E⊗e Jahn–Teller model with spin–orbit splitting: which of two sectors lies lower

A doublet (σz = ±1, σ₊ = σ₋† = |↑⟩⟨↓|) couples to the two circular components a and b of an untruncated vibration. In units of a's quantum,
H = a†a + b†b + 0.1σz + (aσ₊ + a†σ₋) + (b†σ₊ + bσ₋).
E₁ is the lowest energy among the states that H connects to |0,0,↓⟩ (no quanta in a, none in b), and E₂ the same for |0,0,↑⟩. Enclose E₂ − E₁.

Bounds, which may include a small safety margin, are rounded outwards (lower ones down, upper ones up), and pivots are rounded down. Gaps come from the printed numbers.

First sector. aσ₊ annihilates |0,0,↓⟩, and b†σ₊ and a†σ₋ alternately generate |0,0,↓⟩, |0,1,↑⟩, |1,1,↓⟩, |1,2,↑⟩, |2,2,↓⟩, …. In this chain d(n) = ⟨n|H|n⟩ and β(n) = ⟨n−1|H|n⟩², counting sites from 0.
|j,j,↓⟩: d(2j) = j + j − 0.1 = 2j − 0.1, β(2j) = j.
|j,j+1,↑⟩: d(2j+1) = j + (j+1) + 0.1 = 2j + 1.1, β(2j+1) = j+1.
Thus d = −0.1, 1.1, 1.9, 3.1, 3.9, 5.1, 5.9, 7.1, … and β = 0, 1, 1, 2, 2, 3, 3, 4, ….

Second sector. bσ₋ annihilates |0,0,↑⟩, and a†σ₋ and b†σ₊ alternately generate |0,0,↑⟩, |1,0,↓⟩, |1,1,↑⟩, |2,1,↓⟩, |2,2,↑⟩, ….
|j,j,↑⟩: d(2j) = j + j + 0.1 = 2j + 0.1, β(2j) = j.
|j+1,j,↓⟩: d(2j+1) = (j+1) + j − 0.1 = 2j + 0.9, β(2j+1) = j+1.
Thus d = 0.1, 0.9, 2.1, 2.9, 4.1, 4.9, 6.1, 6.9, … and β = 0, 1, 1, 2, 2, 3, 3, 4, ….

In the first sector, ψ = (20, −14, 7, −3, 1) has Σψ² = 655 and Σdψ² = −40 + 215.6 + 93.1 + 27.9 + 3.9 = 300.5, and the links subtract 2(280√1 + 98√1 + 21√2 + 3√2) ≥ 823.88, so ⟨H⟩ ≤ (300.5 − 823.88)/655 ≤ −0.799. For any weight q > 0, a link can lower the energy by at most qψ(n)² + (β/q)ψ(n−1)², by a completed square. So H ≥ diag R, with R(n) = d(n) − q(n) − β(n+1)/q(n+1) and q(0) = 0. In the second sector, q(2j) = 1.25j and q(2j+1) = 1.25(j+1) give
R(2j) = 2j + 0.1 − 1.25j − 0.8 = 0.75j − 0.7,
R(2j+1) = 2j + 0.9 − 1.25(j+1) − 0.8 = 0.75j − 1.15.
Beyond site 5, R(n) ≥ R(7) = 1.1 ≥ x = −0.743, so there the pivots of H − x, eliminated inwards by p(n) = d(n) − x − β(n+1)/p(n+1), are at least q(n). From q(6) = 3.75, rounding down:
p(5): 5.643 − 3/3.75 → 4.843
p(4): 4.843 − 3/4.843 → 4.223
p(3): 3.643 − 2/4.223 → 3.169
p(2): 2.843 − 2/3.169 → 2.211
p(1): 1.643 − 1/2.211 → 1.19
p(0): 0.843 − 1/1.19 → 0.002
All are positive, so E₂ ≥ −0.743 > −0.799 ≥ E₁.

Conversely, for E₂, ψ = (50, −42, 19, −8, 3, −1) has Σψ² = 4699 and Σdψ² = 250 + 1587.6 + 758.1 + 185.6 + 36.9 + 4.9 = 2823.1, and the links subtract 2(2100√1 + 798√1 + 152√2 + 24√2 + 3√3) ≥ 6304.1, so ⟨H⟩ ≤ (2823.1 − 6304.1)/4699 ≤ −0.74. For E₁, q(2j) = 1.6j and q(2j+1) = 1.6(j+1) give
R(2j) = 2j − 0.1 − 1.6j − 0.625 = 0.4j − 0.725,
R(2j+1) = 2j + 1.1 − 1.6(j+1) − 0.625 = 0.4j − 1.125.
Beyond site 4, R(n) ≥ R(5) = −0.325 ≥ x = −0.802, and from q(5) = 4.8:
p(4): 4.702 − 3/4.8 → 4.077
p(3): 3.902 − 2/4.077 → 3.411
p(2): 2.702 − 2/3.411 → 2.115
p(1): 1.902 − 1/2.115 → 1.429
p(0): 0.702 − 1/1.429 → 0.002
Hence 0.056 ≤ E₂ − E₁ ≤ −0.74 + 0.802 = 0.062.

With more digits, and the two gaps' sum relative to the splitting of about 0.0593:
last site kept | E₁ | E₂ | both gaps/splitting | decided | time
1 | [−0.86, −0.66] | [−0.91, −0.57] | 9.1 | no | 6 ms
2 | [−0.804, −0.769] | [−0.756, −0.702] | 1.5 | yes | 5 ms
4 | [−0.80054, −0.79978] | [−0.7416, −0.7403] | 0.035 | yes | 6 ms
5 | [−0.800453, −0.800372] | [−0.74125, −0.74109] | 0.0041 | yes | 6 ms
7 | [−0.80043305, −0.80043257] | [−0.74117687, −0.74117598] | 2.3e-5 | yes | 8 ms
So 0.0592557 ≤ E₂ − E₁ ≤ 0.0592571 from the last row, against 0.2 without the coupling. The last row's upper states have ⟨a†a⟩ ≈ 0.0822, ⟨b†b⟩ ≈ 0.396 and ⟨σz⟩ ≈ −0.371, against ⟨a†a⟩ ≈ 0.487, ⟨b†b⟩ ≈ 0.0959 and ⟨σz⟩ ≈ 0.218 (uncertified).

With the couplings scaled by λ:
λ | E₂ − E₁
0.25 | [0.177, 0.178]
0.5 | [0.131, 0.132]
0.75 | [0.0902, 0.0903]
1 | [0.0592, 0.0593]
1.25 | [0.0376, 0.0377]
1.5 | [0.0231, 0.0232]
2 | [0.00791, 0.00792]